Two strictly correlated electrons in a harmonic dot

In the continuous plane, two electrons have the angle-averaged density ρ of oscillator orbitals of unit length. By radial nodes and angular momentum, the occupations are 1 in (0, 0) and 1 in (1, 1). Pairs at distance d repel with w = 1/d − 1/√(d² + 4). V is the least mean repulsion of any plan, a joint distribution of the two positions with density ρ.

Bounds on the repulsion are rounded outwards (lower ones down, upper ones up). Gaps come from the printed numbers.

The distance is at most r₁ + r₂, with equality on opposite sides of the centre. Its mean is therefore at most ∫rρ ≈ 1·0.8862 + 1·1.828 ≈ 2.714, and as w is falling and convex, V ≥ w(∫rρ) ≥ 0.0718. Convexity also makes it best to match small radii with large ones, since swapping partners brings two distances closer together whenever one pair has both larger radii. With N(r) the mean number within r, the optimal plan has N(r₁) = t and N(r₂) = 2 − t, for t uniform in (0, 1). The two radii meet at r = 1.10.

To bound its energy, cut t into K equal slices. Since w is convex, a pair's mean repulsion in a slice is at least w at its mean distance (Jensen), and at most the chord of w there, drawn across all distances that the positions' ranges allow (w at the least, if they are unbounded). For K = 5, with the chords from unrounded radii:
t | inner radius | outer radius | mean distance | repulsion ≥ | ≤
0 to 0.2 | 0 to 0.435 | 2.53 to ∞ | 0.29224 + 2.8225 | 0.0508 | 0.0856
0.2 to 0.4 | 0.435 to 0.614 | 2.21 to 2.53 | 0.5287 + 2.362 | 0.0614 | 0.0633
0.4 to 0.6 | 0.614 to 0.765 | 1.92 to 2.21 | 0.691 + 2.07 | 0.0688 | 0.0707
0.6 to 0.8 | 0.765 to 0.918 | 1.45 to 1.92 | 0.8405 + 1.709 | 0.0836 | 0.0885
0.8 to 1 | 0.918 to 1.10 | 1.10 to 1.45 | 1.006 + 1.248 | 0.1118 | 0.1170

Averaging over the slices, with the last upper bound standing for V in gap/V:
K | V ≥ | V ≤ | gap/V | time
1 | 0.0718 | 0.4686 | 525% | <0.01 s
2 | 0.0741 | 0.1270 | 70% | <0.01 s
5 | 0.07528 | 0.08502 | 13% | 0.02 s
20 | 0.07552 | 0.07652 | 1.3% | 0.06 s
100 | 0.075555 | 0.075643 | 0.12% | 0.3 s
500 | 0.0755580 | 0.0755678 | 0.013% | 1 s

The dual certificate is the Kantorovich potential u, with u′(r) = w′(r + f), where f is the partner's radius, and u(∞) = 0. Then u(r₁) + u(r₂) − w(d) is greatest on the plan, where it equals 0.2543, so V = ∫ρu − 0.2543. Uncertified values:
r | N(r) | f | w(r + f) | u(r) | u(f)
0.1 | 0.010 | 3.322 | 0.0399 | 0.2520 | 0.0423
0.22 | 0.049 | 2.954 | 0.0485 | 0.2478 | 0.0551
0.38 | 0.152 | 2.624 | 0.0558 | 0.2409 | 0.0693
0.53 | 0.299 | 2.36 | 0.0615 | 0.2334 | 0.0825
0.65 | 0.446 | 2.149 | 0.0666 | 0.2266 | 0.0943
0.77 | 0.606 | 1.91 | 0.0741 | 0.2191 | 0.1094
0.88 | 0.752 | 1.587 | 0.0905 | 0.2108 | 0.1341
1 | 0.896 | 1.241 | 0.1133 | 0.1983 | 0.1694
1.2 | 1.077 | 1.025 | 0.1152 | 0.1742 | 0.1954
1.7 | 1.290 | 0.8478 | 0.0838 | 0.1246 | 0.2135
2.2 | 1.590 | 0.6217 | 0.0653 | 0.0913 | 0.2283
2.6 | 1.837 | 0.393 | 0.0563 | 0.0704 | 0.2402